Six-state clock model on the Lieb lattice, with J₁, J₂ and J₃

The infinite Lieb lattice consists of the integer points (x, y) with no odd coordinate (type A) or one (type B), with metric R² = x² + y². Each site has an angle φ that is a multiple of 60°, and H = Σ 2J cos(φᵢ − φⱼ), counting each pair once, with couplings labelled by symmetry class.

class | R² | example | pairs per site
1 | 1 | (0,0) to (1,0), A–B | 4/3
2 | 2 | (1,0) to (0,1), B–B | 4/3
3 | 4 | (0,0) to (2,0), A–A | 2/3

Bound the ground-state energy per site, E₀, for (J₁, J₂, J₃) = (4, 1, 1), (4, −2, 3), (5, 2, −1) and (−4, 2, −1).

With spatial averages C = ⟨2cos(φᵢ − φⱼ)⟩, the energy per site is E = (4/3)J₁C₁ + (4/3)J₂C₂ + (2/3)J₃C₃. An inequality that holds in every state of a small cluster can be averaged over all the cluster's symmetry images. That makes it a linear constraint on these moments in any configuration, periodic or not. Below, a, b, c, … are the values on a cluster's sites, in order, and brackets give the classes of their pairs. Each step adds a constraint that the last optimum violates, and minimizes E again. The steps were picked from a wider search, with the final certificate known.

For (4, 1, 1), E = (16/3)C₁ + (4/3)C₂ + (2/3)C₃. Term by term, E ≥ −44/3 at the moments (C₁, C₂, C₃) = (−2, −2, −2).
On the right triangle a (0,0), b (1,0), c (0,1) [ab, ac in class 1; bc in 2], with [ab] for 2cos(a − b), 3[ab] + 3[ac] + 2[bc] ≥ −8 in all 6³ states, so L₁ = 4 + 3C₁ + C₂ ≥ 0. It was −4 at the last optimum; now linear programming gives E ≥ −28/3 at (−2, 2, −2).
On the straight row a (0,0), b (1,0), c (2,0) [ab, bc in 1; ac in 3], 3[ab] + 2[ac] + 3[bc] ≥ −8 in all 6³ states, so L₂ = 4 + 3C₁ + C₃ ≥ 0. It was −4; now E ≥ −68/9 at (−2/3, −2, −2).
On the sites of L₂, [ab] + 2[ac] + [bc] ≥ −4 in all 6³ states, so L₃ = 2 + C₁ + C₃ ≥ 0. It was −2/3; now E ≥ −22/3 at (−1, −1, −1).
The certificate is E + 22/3 = (4/3)L₁ + (1/3)L₂ + (1/3)L₃, in which no term is negative. From above, a search of periodic cells suggests φ = 60° at (0,0); φ = 120° at (2,0), (1,2), (3,2); φ = 0° at (2,1), (0,2), (2,3); otherwise φ = 240°, with periods (4,0), (0,4) (12-site 2×2 cell). Per cell 2cos(φᵢ − φⱼ) sums to −20 over 16, −4 over 16 and 0 over 8 pairs, and the moments are (−5/4, −1/4, 0), so −22/3 ≤ E₀ ≤ −7. The gap, (1/3)·(1/4) + (1/3)·(3/4) = 1/3, comes from L₂ = 1/4 and L₃ = 3/4. The search did not close it.
Relative to the ordering energy (a uniformly random configuration’s energy minus this one’s), 7, the gap went 110%, 33%, 7.9%, 4.8%, and dropping one constraint widens it to 71% (L₁), 14% (L₂) or 7.9% (L₃). The simpler choice of φ = 240° on type A and φ = 60° on type B has moments (−2, 2, 2), so the certificate's nonzero term is L₃ = 2, and it lies (1/3)·2 = 2/3 above the lower bound.

For (4, −2, 3), E = (16/3)C₁ − (8/3)C₂ + 2C₃. With L₁ to L₃, E ≥ −38/3 at (−1, 2, −1).
The certificate is E + 38/3 = (5/3)L₂ + (1/3)L₃ + (8/3)(2 − C₂). Take φ = 180° where x + y ≡ 0 mod 4; φ = 60° for 2; otherwise φ = 300° (6-site √2×√2 cell). Per cell 2cos(φᵢ − φⱼ) sums to −8 over 8, 16 over 8 and −4 over 4 pairs, which matches the optimum, so E₀ = −38/3.
Relative to the ordering energy, 38/3, dropping one constraint reopens the gap to 26% (L₂) or 1.8% (L₃). For general couplings the multipliers are (2J₁ − J₃)/3 on L₂, (3J₃ − 2J₁)/3 on L₃ and −4J₂/3 on (2 − C₂). Varying J₃ alone, the proof holds for 8/3 ≤ J₃ ≤ 8. Below 8/3 the structure is beaten by φ = 240° on type A and φ = 60° on type B, with moments (−2, 2, 2).

For (5, 2, −1), E = (20/3)C₁ + (8/3)C₂ − (2/3)C₃. With L₁ to L₃, E ≥ −100/9 at (−2/3, −2, 2).
On the sites of L₁, [ab] + [ac] + 2[bc] ≥ −4 in all 6³ states, so L₄ = 2 + C₁ + C₂ ≥ 0. It was −2/3; now E ≥ −32/3 at (−1, −1, 2).
The certificate is E + 32/3 = 2L₁ + (2/3)L₄ + (2/3)(2 − C₃). Take φ = 300° at (0,1); φ = 180° at (1,0); otherwise φ = 60°, with periods (2,0), (0,2) (3-site cell). Per cell 2cos(φᵢ − φⱼ) sums to −4 over 4, −4 over 4 and 4 over 2 pairs, which matches the optimum, so E₀ = −32/3.
Relative to the ordering energy, 32/3, the gap went 4.2%, 0, and dropping one constraint reopens it to 38% (L₁) or 4.2% (L₄). As C₁ = −1 + (1/2)L₁ − (1/2)L₄, any configuration within ε of E₀ has −1 − (3/4)ε ≤ C₁ ≤ −1 + (1/4)ε.

For (−4, 2, −1), E = −(16/3)C₁ + (8/3)C₂ − (2/3)C₃. With L₁ to L₄, E ≥ −52/3 at (2, −2, 2).
On the sites of L₁, −3[ab] − 3[ac] + 2[bc] ≥ −8 in all 6³ states, so L₅ = 4 − 3C₁ + C₂ ≥ 0. It was −4; now E ≥ −92/9 at (2/3, −2, 2).
On the sites of L₁, −[ab] − [ac] + 2[bc] ≥ −4 in all 6³ states, so L₆ = 2 − C₁ + C₂ ≥ 0. It was −2/3; now E ≥ −28/3 at (1, −1, 2).
The certificate is E + 28/3 = (4/3)L₅ + (4/3)L₆ + (2/3)(2 − C₃). Take φ = 240° at (1,0); φ = 180° at (0,0); otherwise φ = 120°, with periods (2,0), (0,2) (3-site cell). Per cell 2cos(φᵢ − φⱼ) sums to 4 over 4, −4 over 4 and 4 over 2 pairs, which matches the optimum, so E₀ = −28/3.
Relative to the ordering energy, 28/3, the gap went 86%, 9.5%, 0, and dropping one constraint reopens it to 29% (L₅) or 9.5% (L₆). For general couplings the multipliers are (−2J₁ − 2J₂)/3 on L₅, (2J₁ + 6J₂)/3 on L₆ and −2J₃/3 on (2 − C₃). Varying J₂ alone, the proof holds for 4/3 ≤ J₂ ≤ 4. Below 4/3 the structure is beaten by φ = 0° everywhere, with moments (2, 2, 2). Above 4 it is beaten by φ = 180° at (0,1); φ = 60° at (0,0); otherwise φ = 0°, with periods (2,0), (0,2) (3-site cell), with moments (0, −2, 2).

The searches whose results were kept took 0.8 s.